Weighted clusters for the spin-1/2 ring-exchange model on a modulated face-centred cubic lattice, J = (1, 0.8, 1, 0.6), K = 1

Spins 1/2 sit on an infinite face-centred cubic lattice with a periodic pattern of couplings. Its 3D cell has four sites (A1, A2, B1, B2), and B1(0,−1,0) is B1 shifted by (0,−1,0) cells. Each cell's 24 bonds form four symmetry classes:
class 1, J₁ = 1: A1–B1, A1–B1(0,−1,0), A1–B2, A1–B2(1,0,0), A2–B1(0,0,1), A2–B1(0,−1,1), A2–B2(0,0,1), A2–B2(1,0,1) (making sheets)
class 2, J₂ = 0.8: A1–A2, A1–A2(1,0,0), A1–A2(0,−1,0), A1–A2(1,−1,0) (making sheets)
class 3, J₃ = 1: A1–B1(0,−1,1), A1–B1(1,−1,1), A1–B2(1,0,1), A1–B2(1,−1,1), A2–B1, A2–B1(−1,0,0), A2–B2, A2–B2(0,1,0) (making sheets)
class 4, J₄ = 0.6: B1–B2, B1–B2(1,0,0), B1–B2(0,1,0), B1–B2(1,1,0) (making sheets)
H = Σ J Sᵢ·Sⱼ + K Σ R counts each bond once, with K = 1 and ħ = 1. Each cell has a term R on the ring B1–B2(1,0,0)–B1(1,0,0)–B2(1,1,0). It is the cyclic permutation of the four spins plus its inverse. Bound the ground-state energy per site, e.

Bounds are rounded outwards (lower ones down, upper ones up). Unless stated otherwise, gaps and percentages come from the printed numbers.

Let c₁, c₂, c₃, c₄ be the means of ⟨S·S⟩ over each class and r that of ⟨R⟩ over the rings. Then e = 2c₁ + 0.8 c₂ + 2c₃ + 0.6 c₄ + 0.25 r. One bond has S·S = −3/4, 1/4 at total spin 0, 1, with levels −0.75, 0.25 in classes 1 and 3; −0.6, 0.2 in class 2; −0.45, 0.15 in class 4. R lies between −2 and 2. Term by term, e ≥ −4 × 0.75 − 0.6 − 0.45 − (1/4) × 2 = −4.5500.

Any state bounds e from above. These repeat a unit along the given cell vectors, perhaps with commuting or disjoint gates on top, so that interval arithmetic can evaluate them on the infinite lattice.
optimized unit | repeated by | e ≤
16 unentangled spins | (1,0,1) (1,0,−1) (1,−2,1) | −0.4812
one 16-site and one 8-site cluster | (2,−1,1) (1,1,−1) (0,2,0) | −0.6283
one 16-site cluster joined by four 4-site gates | (1,1,−1) (1,0,1) (1,−2,1) | −0.6726

For Anderson's cluster bound, spread one cell's total couplings, 8 for c₁, 3.2 for c₂, 8 for c₃, 2.4 for c₄ and 1 for r, over the matching terms in a cluster, to make an operator W. Averaged over its symmetry copies, ⟨W⟩ = 4e in the ground state, so e ≥ λ/4 for its lowest eigenvalue λ. The weights can be tuned, and other terms added with weights that cancel over equivalent places, since neither changes that average. These are five of 38 clusters tried with tuned weights, each the best trade-off of bound and simplicity in its size range, except IV, picked as a weaker contrast:
I, a class-4 bond with six of its 18 neighbours: B1, B2, A2, A1(−1,1,−1), B1(−1,0,0), B2(0,1,0), A1, A2(0,0,−1)
II, a tetrahedron with six of its 24 neighbours: A1, A2, B1, B2, A1(−1,1,−1), A2(0,0,−1), B1(−1,0,0), B2(0,1,0), A1(−1,0,0), A1(0,1,0)
III, a class-3 bond with eleven of its 18 neighbours: A1, B1(0,−1,1), A2(1,−1,1), B1(1,−1,1), B2(1,0,1), B2(1,−1,1), A2, A2(0,−1,0), A1(−1,0,0), A1(0,0,1), A1(0,−1,1), B2(0,0,1), B2(0,−1,1)
IV, A1 with its twelve neighbours: A1, B1(0,−1,1), B2(1,0,1), B1(1,−1,1), B2(1,−1,1), A2, A2(1,0,0), A2(0,−1,0), A2(1,−1,0), B1, B2, B1(0,−1,0), B2(1,0,0)
V, a square with twelve of its 26 neighbours: A1, B1, A1(0,1,0), B2(1,0,1), A2, A2(1,0,0), A1(0,0,1), A1(1,0,1), A2(1,0,1), A2(1,−1,1), B1(0,0,1), B1(1,0,1), B1(0,−1,1), B1(1,−1,1), B2(1,1,1), B2(1,−1,1)

The table has certified lower bounds on e, with the number of free weights in brackets. The gap is from a row's best bound to the best trial state's energy, relative to 0.7351, that state's depth below the infinite-temperature energy 0.0625.
cluster | sites | bonds by class | equal weights | tuned weights | added pair terms | added four-site terms | gap | seconds
I | 8 | 4+2+8+4 | −1.5156 | −1.3651 (3) | none free | −1.3507 (12) | 92% | 0.3
II | 10 | 8+4+8+4 | −1.3738 | −1.2886 (10) | −1.2823 (15) | −1.2422 (179) | 77% | 7
III | 13 | 12+6+11+6 | −1.4290 | −1.1270 (16) | −1.1034 (29) | not run | 59% | 3
IV | 13 | 12+4+12+8 | −1.4215 | −1.2345 (3) | none free | −1.2304 (11) | 76% | 1
V | 16 | 14+8+18+8 | −1.3203 | −1.0371 (12) | −1.0282 (22) | not run | 48% | 29
On V, tuned weights close 44% of the gap from −1.3203 and added pair terms 1.4%.

Number the sites of V from 1 to 16. Each row's terms share its weight evenly.
for | terms | equal weight | mean in a ground state of that W | tuned weight
c₁ | 1–2, 2–3 | 8/7 | −0.397 | 0
c₁ | 4–5, 4–6 | 8/7 | −0.103 | 2.8
c₁ | 4–7, 4–8 | 8/7 | −0.088 | 2.8
c₁ | 5–11, 5–13, 6–12, 6–14 | 16/7 | −0.272 | 1.2
c₁ | 7–11, 7–13, 8–12, 8–14 | 16/7 | −0.265 | 1.2
c₂ | 1–5, 1–6, 3–5, 3–6 | 1.6 | −0.176 | 1.6
c₂ | 7–9, 7–10, 8–9, 8–10 | 1.6 | −0.235 | 1.6
c₃ | 1–4, 3–4 | 8/9 | −0.153 | 2.7
c₃ | 1–13, 1–14, 3–11, 3–12 | 16/9 | −0.034 | 1.2
c₃ | 1–16, 3–15 | 8/9 | −0.137 | 0.1
c₃ | 2–5, 2–6 | 8/9 | −0.079 | 0
c₃ | 4–9, 4–10 | 8/9 | −0.190 | 2.7
c₃ | 9–11, 9–12, 10–13, 10–14 | 16/9 | −0.025 | 1.2
c₃ | 9–15, 10–16 | 8/9 | −0.202 | 0.1
c₄ | 4–11, 4–12, 4–13, 4–14 | 1.2 | −0.032 | 4
c₄ | 11–15, 12–15, 13–16, 14–16 | 1.2 | −0.360 | −1.6
r | 11–4–12–15, 13–16–14–4 | 1 | −1.475 | 1
Equal weights let c₁ be −0.397 on 1–2 but −0.088 on the equivalent 4–7. Tuning gives these two terms the weights 0 and 1.4, and both means become −0.097 in a mixture of the tuned W's lowest states. For total Sᶻ = 1, 2, 3, 4, 5, W's lowest levels are −4.1501, −4.1501, −4.1501, −4.0278, −3.8615, and no other sector goes below the least of them. With these rounded weights, interval Cholesky factorization proves W ≥ −4.1502, so e ≥ −1.0376. The table's −1.0371 comes from a separate certificate, with the weights tuned to seven decimals.

That optimum still tells apart operators that the lattice makes equivalent. Added terms equalize the sets (a), (b) and (c) in turn, each the best of up to four tried, using seven of the ten further free weights.
set | added terms | mean just before its turn | weight
(a) | S·S on 4–15, 4–16 | 0.103 | −0.3
(a) | S·S on 11–12, 13–14 | 0.204 | 0.3
(b) | S·S on 5–12, 5–14, 6–11, 6–13 | 0.051 | 0.19
(b) | S·S on 5–15, 5–16, 6–15, 6–16 | −0.005 | −0.19
(b) | S·S on 7–12, 7–14, 8–11, 8–13 | 0.051 | 0.2
(b) | S·S on 7–15, 7–16, 8–15, 8–16 | −0.005 | −0.2
(c) | S·S on 1–3 | 0.218 | 0.09
(c) | S·S on 5–6 | 0.196 | −0.09
(c) | S·S on 7–8 | 0.196 | −0.09
(c) | S·S on 9–10 | 0.218 | 0.09
The 17 earlier weights are now 0, 2.6, 2.6, 1.4, 1.4, 1.6, 1.6, 2.48, 1.53, −0.01, 0, 2.48, 1.53, −0.01, 4.1, −1.7, 1. With this rounding, W ≥ −4.1148, so e ≥ −1.0287, a gain of 0.0089. With unrounded weights, the three steps bring 56%, 38% and 6% of the gain. The table's −1.0282 comes from a separate certificate, with all 22 free weights tuned to seven decimals.

The best lower bound is the table's entry for V with added pair terms, whose certificate isn't printed. So −1.0282 ≤ e ≤ −0.6726, which is 0.1914 to 0.5470 below the unentangled state's −0.4812. Diagonalizing 20 sites with periods (2,0,1) (1,−2,1) (0,1,1) gives an uncertified −0.8342.
uncertified mean | optimum of cluster V | best trial state | difference × coefficient in e
c₁ | −0.1034 | −0.1163 | −0.0258
c₂ | −0.2746 | −0.0644 | 0.1682
c₃ | −0.0950 | −0.0887 | 0.0126
c₄ | −0.1528 | −0.0947 | 0.0349
r | −1.2803 | −0.6165 | 0.1660
The last column adds up to 0.3559, which differs from cluster V's gap of 0.3556 owing to rounding.

Retuning cluster III, without added terms, at other values of K gives these bounds, beside some of its uncertified means:
K | e ≥ | r
0.25 | −0.8986 | 0.20
0.5 | −0.9439 | −1.23
0.75 | −1.0297 | −1.48
1.25 | −1.2317 | −1.73
1.5 | −1.3444 | −1.85
2 | −1.5801 | −1.91
Used as a trial state at another K, the original ground state has energy e + (0.25 r)(K − 1), which can't be below that row's bound. Since e ≤ −0.6726, K = 0.25 gives r ≤ (−0.8986 + 0.6726)/(−0.1875) ≤ 1.206.